A particle in a convex heptagon

The vertices are A(2, 0), B(8, 2), C(9, 3), D(7, 5), E(2, 9), F(0, 2) and G(0, 1). Bound the lowest eigenvalue λ of the continuum −∇² with hard walls.

Bounds are rounded outwards (lower ones down, upper ones up), and mean energies are rounded up. Gaps and errors come from the printed bounds.

Each side has a linear function d that vanishes on it, and a point's distance from it is d/|∇d|.

side | function | length | value at (4, 4) | length/distance
AB | d₁ = 3y + 2 − x | 2√10 | 10 | 2
BC | d₂ = y + 6 − x | √2 | 6 | 1/3
CD | d₃ = 12 − x − y | 2√2 | 4 | 1
DE | d₄ = 53 − 4x − 5y | √41 | 17 | 41/17
EF | d₅ = 7x + 4 − 2y | √53 | 24 | 53/24
FG | d₆ = x | 1 | 4 | 1/4
GA | d₇ = x + 2y − 2 | √5 | 10 | 1/2

The area is S = 44.5, the perimeter P = 27.486, and the last column adds up to Q = 8.7034. As 43d₁ + 19d₄ + 17d₅ = 1161, the inradius is R ≤ 1161/(43√10 + 19√41 + 17√53) ≤ 3.045. With j = 2.4048255… the first zero of J₀, the classical inequalities for convex regions give:

name | inequality | bound
Hersch | λ ≥ (π/2R)² | 0.2661
Makai | λ ≥ (πP/4S)² | 0.2353
Faber–Krahn | λ ≥ πj²/S | 0.4082
Pólya–Szegő | λ ≤ j²Q/2S | 0.5656
Pólya | λ ≤ (πP/2S)² | 0.9414

Next, |∇ψ|² = (1/21)(∂xψ − 2∂yψ)² + (1/6)(2∂xψ − ∂yψ)² + (1/14)(2∂xψ + 3∂yψ)². The longest chords in these directions are (27/7)×(1, −2) (between E and (41/7, 9/7)), (61/16)×(2, −1) (between C and (11/8, 109/16)) and (48/23)×(2, 3) (between G and (96/23, 167/23)). On a chord t×v, the squared derivative along v costs at least π²/t², so λ ≥ π²(7/2187 + 128/11163 + 529/32256) ≥ 0.3066.

Barta's bound is the infimum of −∇²φ/φ for a positive φ. With φ = d₁^0.8 d₂^0.2 d₄ d₅ d₇^0.3 that ratio is

1.6/d₁² + 0.32/d₂² + 1.05/d₇² − 1.28/(d₁d₂) + 17.6/(d₁d₄) + 20.8/(d₁d₅) − 2.4/(d₁d₇) + 0.4/(d₂d₄) + 3.6/(d₂d₅) − 0.12/(d₂d₇) + 36/(d₄d₅) + 8.4/(d₄d₇) − 1.8/(d₅d₇).

Exact Bernstein coefficients on 23 triangles show it to be at least 0.328. At (3.6, 3.5), where d = (8.9, 5.9, 4.9, 21.1, 22.2, 3.6, 8.6), it is 0.3289. This bound is below Faber–Krahn's.

Crouzeix–Raviart elements prove λ₂ ≥ 1.08, so Temple's bound is mean − variance/(1.08 − mean). The trial states are d₁d₂d₃d₄d₅d₆d₇ times a polynomial. The mean energy and variance below belong to the polynomial that is best for Temple, and Rayleigh's upper bound has its own.

degree | terms | mean | variance | Temple | Rayleigh | gap/Rayleigh | time
0 | 1 | 0.5288 | 0.223 | 0.1242 | 0.5288 | 77% | 9 ms
1 | 3 | 0.5287 | 0.17287 | 0.2151 | 0.5143 | 58% | 10 ms
2 | 6 | 0.5283 | 0.15936 | 0.2394 | 0.4917 | 51% | 10 ms
4 | 15 | 0.52512 | 0.12043 | 0.3080 | 0.4830 | 36% | 20 ms
6 | 28 | 0.5240 | 0.0971 | 0.3493 | 0.4801 | 27% | 30 ms
8 | 45 | 0.52823 | 0.0834 | 0.3770 | 0.4789 | 21% | 60 ms

Lehmann–Goerisch with 956 quintic finite-element functions gives 0.4773823 ≤ λ ≤ 0.4773826. Measured from the latter, Temple's error at degree 8 is about 66 times Rayleigh's. At D, with 173.7°, ψ grows as r^1.04, but these polynomials as r².